Delsarte–Yudin and Cohn–Woo three-point bounds for 44 particles on the sphere S¹³ with the exponential repulsion exp(−1.5r)

N = 44 classical particles lie on the unit sphere in ℝ¹⁴, and r is the chord between two. The energy E sums exp(−1.5r) over all 946 pairs, and E₀ is its minimum.

Bounds are rounded outwards (lower ones down, upper ones up). The percentages that pairs and triples leave or close come from the printed bounds.

Write exp(−1.5r) as f(t), with t = x·y = 1 − r²/2. The zonal polynomials of S¹³ are P₁ = t, P₂ = (14t² − 1)/13, P₃ = (16t³ − 3t)/13, P₄ = (96t⁴ − 32t² + 1)/65, … By the addition theorem, each structure factor S_k = 1 + (1/22) Σ_pairs P_k(t) is a sum of squares. For h = Σ c_k P_k,
E = 968 c₀ − 22 h(1) + Σ_pairs (f − h) + 22 Σ_(k≥1) c_k S_k,
so E₀ ≥ 968 c₀ − 22 h(1) if h ≤ f and c₁, c₂, … ≥ 0.

Where should h touch f? The uniform moments are ⟨t^j⟩ = 0, 1/14, 0, 3/224, … If S₁ to S_m vanished, a particle's 43 partners would have Σ t^j = 44⟨t^j⟩ − 1 = −1, 15/7, −1, −23/56, … up to j = m. Rule m, the Gauss or Radau quadrature for these sums, puts w partners at each root t of a polynomial. As f's derivatives are nonnegative, its Hermite interpolant there is an h ≤ f. Each has c_k ≥ 0, and proves E₀ ≥ 22 Σ w f. The last column is the rule's own 1 + Σ w P_(m+1)(t), which no real configuration can make negative. All entries are calculated from the unrounded t and w.
m | polynomial | t (w) | f(t) | lower bound | S_(m+1)
1 | 43t + 1 | −0.023 (43) | 0.1170 | 110.65 | −2.3
2 | (t + 1)(147t − 4) | −1 (2.11), 0.027 (40.89) | 0.04979, 0.1234 | 113.322 | −1.4
3 | 203t² + 91t − 8 | −0.524 (7.08), 0.075 (35.92) | 0.07292, 0.1300 | 114.126 | 1.4
At m = 4, the rule has a root outside (−1, 1). Rule 3 has S₅ = 1.3, S₆ = 0.81, S₇ = 0.93, S₈ = 1.1, S₉ = 1.0, and nothing negative up to k = 16, so by duality those degrees add nothing.

For an explicit h of degree 3, round the nodes to −0.5, −0.5, 0.1, 0.1 (doubled where h is tangent). Calculated unrounded and shown to 7 decimals, f's divided differences are
order 0: 0.0744166, 0.0744166, 0.1336593, 0.1336593
order 1: 0.0644467, 0.0987378, 0.1494357
order 2: 0.057152, 0.0844963
order 3: 0.045574
h = 0.0744166 + 0.0644467(t + 0.5) + 0.057152(t + 0.5)² + 0.045574(t + 0.5)²(t − 0.1)
= 0.1197886 + 0.1284347t + 0.0981685t² + 0.045574t³
= 0.1268006 + 0.1369798 P₁ + 0.0911565 P₂ + 0.0370288 P₃.
Here f − h = (t + 0.5)²(t − 0.1)² f⁽⁴⁾(ξ)/24 ≥ 0, h(1) = 0.391966 and E₀ ≥ 114.11.

Could real particles follow rule 3? Call its shells A, B. The polynomials ℓ_a = Σ ℓ_ak P_k that are 1 on shell a and 0 on the others are 0.1257 − 1.6699 P₁, 0.8743 + 1.6699 P₁. Sums of their products would be uniform averages, so a pair in shell c, at t, would carry 44 Σ ℓ_ak ℓ_bk P_k(t)/n_k − ℓ_a(1)δ_bc − ℓ_b(1)δ_ac triangles with the other sides a and b, where n_k = 1, 14 counts harmonics. The table uses the unrounded t and ℓ.
ab on c | Gram determinant | count
AA on A | −0.109 | −0.805
AB on A | 0.487 | 6.88
BB on A | 0.709 | 29.045
AA on B | 0.487 | 1.355
AB on B | 0.709 | 5.72
BB on B | 0.984 | 29.205
The count is negative for AA on A. About one particle, each of its B partners would see others at azimuthal cosines −0.532 (×5.72), 0.07 (×29.205), so (from the unrounded values) their structure factors on S¹² would start 0, 0, 0.18, 1.38, 1.3, 0.81.

For three distinct particles x, y, z let u = x·y, v = x·z, p = y·z − uv and q = (1 − u²)(1 − v²). The zonal polynomials of the azimuths about x become Q₀ = 1, Q₁ = p, Q₂ = (13p² − q)/12, Q₃ = (5p³ − pq)/4, Q₄ = (85p⁴ − 30p²q + q²)/56, Q₅ = (323p⁵ − 170p³q + 15pq²)/168, … Averaged over triples, M_k[i, j] = 42⟨u^i v^j Q_k⟩ + ⟨u^(i+j) (1 − u²)^k⟩ is positive semidefinite, by the same addition theorem, and the Gram determinant requires q ≥ p². A semidefinite program adds this up to total degree D, and interval arithmetic verifies its bound.
D | moments | nearest shells t (w) with w > 0.06, uncertified | lower bound | seconds
6 | 22 | −1 (0.1), −0.52 (6.8), −0.003 (6.4), 0.09 (29.7) | 114.142 | 0.2
8 | 40 | −0.61 (4), −0.26 (5.3), 0.08 (33.4), 0.42 (0.3) | 114.2145 | 0.5
10 | 66 | −0.62 (4.1), −0.31 (1.5), −0.01 (24.8), 0.17 (12.6) | 114.2315 | 1.5
12 | 101 | −0.61 (4.7), 0 (29.1), 0.2 (9.2) | 114.2359 | 5.5
14 | 146 | −0.61 (4.7), 0 (29.1), 0.2 (9.2) | no gain | 6.3
16 | 203 | −0.61 (4.7), 0 (29.1), 0.2 (9.2) | no gain | 14

The best of 1000 numerical descents has, numerically, 2 kinds of site (32 + 12). Its pairs lie at t = −0.746 (×12), −3/5 (×80), −0.507 (×12), 0 (×640), 0.014 (×6), 1/5 (×160), 0.239 (×12), 0.254 (×24), where f = 0.06060, 0.06834, 0.07396, 0.1199, 0.1217, 0.1500, 0.1572, 0.1600 (at the unrounded t). Its verified energy gives 114.2359 ≤ E₀ ≤ 114.2510. Random positions average 120.967, so the correlation energy (the amount that the upper bound saves) is 6.716. Pairs alone leave 1.9% of the correlation energy. Triples close 12.8% of that at D = 6, 70.8% at D = 8, 84.4% at D = 10, 87.9% at D = 12, 87.9% at D = 14 and 87.9% at D = 16, leaving 0.22%.

At D = 8 the gain over pairs (uncertified) falls to 53% without M₀, 19% without M₁ and 49% without M₂. It stays above 95% without any one of q ≥ p², M₃ and M₄. At D = 12, S₁ to S₅ are 0, 0.00061, 0, 1.6, 1.1 in the relaxed optimum (where 0 means under 10⁻⁴) and 0, 0.0030, 0, 1.6, 1.1 in the trial. On the trial, the certificate's slack comes from penalized triangles (48%), M₂ (36%), M₃ (11%) and smaller terms (5%). No pair's slack can exceed the gap, so interval bounds on it show that a ground state has every r in [0.32, 0.5] or [0.71, 2].